Forces and potentials from energy bounds for ¹A₁, ³A₁ and ³B₂ in LiHe₂⁵⁺ (isosceles triangle with apex angle 45°, R = 1 bohr)

Two electrons move in the continuum around fixed nuclei: He(1) and He(2) are each a distance R from Li, at an angle of 45°, where R = 1. In atomic units Ĥ = h₁ + h₂ + 1/r₁₂, with h = −∇²/2 − 2/r_He(1) − 3/r_Li − 2/r_He(2). Energies omit the nuclear repulsion, 4/0.7654 + 2·6/1 ≈ 17.226. The point group is C2v, with He(1) at (0, 0.38, −0.40), Li at (0, 0, 0.53) and He(2) at (0, −0.38, −0.40). In each of the sectors ¹A₁ (totally symmetric), ³A₁ and ³B₂ (transforming like y), the levels are E₀ ≤ E₁ ≤ …, with each multiplet counted once. What does an enclosure of E₀ prove about the exact state?

Bounds are rounded outwards (lower ones and ρ down, upper ones up), and the factor 2λ + 2c − s is rounded up. Relative widths come from the printed numbers.

Certified lower bounds on the levels of h include −9.088 (1a₁), −6.752 (2a₁), −5.222 (1b₂), −3.506 (3a₁), −3.009 (4a₁) and −2.985 (2b₂). Their sums bound the levels of Ĥ, as the repulsion is positive. Bazley's projection, 1/r₁₂ ≥ (Q r₁₂ Q)⁻¹ with Q spanned by the pairs of 41 orbitals, restores part of it:

sector | some low configurations without repulsion | Bazley's E₀ ≥ | Bazley's E₁ ≥
¹A₁ | (1a₁)² −18.176, 1a₁ 2a₁ −15.840, (2a₁)² −13.504 | −16.743 | −14.276
³A₁ | 1a₁ 2a₁ −15.840, 1a₁ 3a₁ −12.594, 1a₁ 4a₁ −12.097 | −14.892 | −11.908
³B₂ | 1a₁ 1b₂ −14.310, 1a₁ 2b₂ −12.073, 2a₁ 1b₂ −11.974 | −13.389 | −11.337

A normalized ψ of K correlated Gaussians has λ = ⟨Ĥ⟩ and r = (Ĥ − λ)ψ. Even with half its kinetic energy, h is certified to stay above −13.8. So with T the electrons' kinetic energy and any s > 0, Ĥ + c ≥ (T + s)/2 for c = 27.6 + s/2. Given ρ ≤ E₁ and μ ≥ ⟨r|(Ĥ + c)⁻¹|r⟩, the weighted Temple inequality bounds λ − E₀ by ε = μ(ρ + c)/(ρ − λ). Where Bazley's bound on E₀ is closer, ε is the distance to that. The part χ of ψ orthogonal to the exact state lies above ρ and has ⟨χ|Ĥ − E₀|χ⟩ ≤ ε, so ‖χ‖² ≤ b = ε/(ρ − λ) and ⟨χ|T|χ⟩ ≤ τ = 2ε + (2λ + 2c − s)b. By hydrogen's inequality ⟨χ|1/r|χ⟩ ≤ ‖χ‖‖∇χ‖, its 1/r₁₂ is at most √(bτ), and its Σ1/r over both electrons twice that. For an operator A ≥ 0, √⟨A⟩ obeys the triangle inequality, so the exact mean lies between the two values (√⟨ψ|A|ψ⟩ ± √⟨χ|A|χ⟩)², once the larger is divided by 1 − b. Each step is rounded outwards, with μ covering the rounding of λ, and each ± has one more unit in its last digit for the rounding of the root before it.

¹A₁ has ρ = −14.276, s = 5 and c = 30.1. Some smaller bases give:

K | λ | μ | ε | b | τ | √(T in ψ) ± √τ | exact T
32 | −16.6674 | 0.00382 | 0.0253 | 0.0106 | 0.283 | 2.651 ± 0.533 | [4.4, 10.3]
64 | −16.66871 | 0.000411 | 0.00272 | 0.00114 | 0.0304 | 2.652 ± 0.176 | [6.1, 8.1]
128 | −16.668851 | 4.13×10⁻⁵ | 0.000274 | 0.000115 | 0.00307 | 2.6516 ± 0.0556 | [6.73, 7.33]

At K = 256 (76 s), λ = −16.6688640 and μ = 4.60×10⁻⁶. Rounding up, ε = 0.0000305, b = 0.0000305/2.3928640 = 1.28×10⁻⁵, τ = 2·0.0000305 + 21.87·1.28×10⁻⁵ = 0.000341 and √(bτ) = 6.61×10⁻⁵.

A | mean in ψ | its root ± √(bound in χ) | exact mean | relative width
T | 7.03082 | 2.6516 ± 0.0186 | [6.93, 7.14] | 3.0%
1/r₁₂ | 1.394519 | 1.18090 ± 0.00815 | [1.375, 1.414] | 2.8%
Σ1/r_He(1) | 3.01314 | 1.7358 ± 0.0116 | [2.972, 3.054] | 2.7%
Σ1/r_Li | 4.34722 | 2.0850 ± 0.0116 | [4.298, 4.396] | 2.3%

³A₁ has ρ = −11.908, s = 5 and c = 30.1. Some smaller bases give:

K | λ | μ | ε | b | τ | √(T in ψ) ± √τ | exact T
32 | −14.8724 | 0.00280 | 0.0172 | 0.00581 | 0.183 | 3.007 ± 0.429 | [6.6, 11.9]
64 | −14.87347 | 0.000314 | 0.00193 | 0.000651 | 0.0205 | 3.008 ± 0.145 | [8.1, 10.0]
128 | −14.873577 | 4.13×10⁻⁵ | 0.000254 | 8.57×10⁻⁵ | 0.00269 | 3.0075 ± 0.0520 | [8.73, 9.37]

At K = 256 (80 s), λ = −14.8735908 and μ = 5.10×10⁻⁶. Rounding up, ε = 0.0000313, b = 0.0000313/2.9655908 = 1.06×10⁻⁵, τ = 2·0.0000313 + 25.46·1.06×10⁻⁵ = 0.000333 and √(bτ) = 5.95×10⁻⁵.

A | mean in ψ | its root ± √(bound in χ) | exact mean | relative width
T | 9.04521 | 3.0075 ± 0.0184 | [8.93, 9.16] | 2.5%
1/r₁₂ | 0.941022 | 0.97006 ± 0.00773 | [0.926, 0.957] | 3.3%
Σ1/r_He(1) | 3.05067 | 1.7466 ± 0.0111 | [3.011, 3.090] | 2.6%
Σ1/r_Li | 4.21904 | 2.0540 ± 0.0111 | [4.173, 4.265] | 2.2%

³B₂ has ρ = −11.337, s = 5 and c = 30.1. Some smaller bases give:

K | λ | μ | ε | b | τ | √(T in ψ) ± √τ | exact T
32 | −13.3700 | 0.00473 | 0.0190 | 0.00935 | 0.305 | 2.740 ± 0.554 | [4.7, 11.0]
64 | −13.37176 | 0.000648 | 0.00598 | 0.00294 | 0.0957 | 2.740 ± 0.311 | [5.9, 9.4]
128 | −13.371994 | 9.30×10⁻⁵ | 0.000858 | 0.000422 | 0.0138 | 2.740 ± 0.119 | [6.8, 8.2]

At K = 256 (78 s), λ = −13.372024 and μ = 1.65×10⁻⁵. Rounding up, ε = 0.000153, b = 0.000153/2.035024 = 7.52×10⁻⁵, τ = 2·0.000153 + 28.46·7.52×10⁻⁵ = 0.00245 and √(bτ) = 0.000430.

A | mean in ψ | its root ± √(bound in χ) | exact mean | relative width
T | 7.50746 | 2.7400 ± 0.0496 | [7.23, 7.79] | 7.5%
1/r₁₂ | 0.90870 | 0.9533 ± 0.0209 | [0.869, 0.950] | 8.9%
Σ1/r_He(1) | 2.95346 | 1.7186 ± 0.0295 | [2.85, 3.06] | 7.1%
Σ1/r_Li | 3.32477 | 1.8234 ± 0.0295 | [3.21, 3.44] | 6.9%

The total energy E is E₀ ∈ [λ − ε, λ] plus the centres' own [17.2262, 17.2263]. The virial theorem gives the force on a uniform stretch, −R dE/dR = E + ⟨T⟩:

state | E | E + ⟨T⟩ | dE/dR | the frame tends to
¹A₁ | [0.5573, 0.5575] | [7.4873, 7.6975] | [−7.70, −7.48] | expand
³A₁ | [2.3525, 2.3528] | [11.2825, 11.5128] | [−11.52, −11.28] | expand
³B₂ | [3.8540, 3.8543] | [11.0840, 11.6443] | [−11.65, −11.08] | expand

The exact means are ordered (with overlapping ones in braces) as follows.
T: ¹A₁ < ³B₂ < ³A₁
1/r₁₂: {³B₂, ³A₁} < ¹A₁
Σ1/r_He(1): {³B₂, ¹A₁, ³A₁}
Σ1/r_Li: ³B₂ < ³A₁ < ¹A₁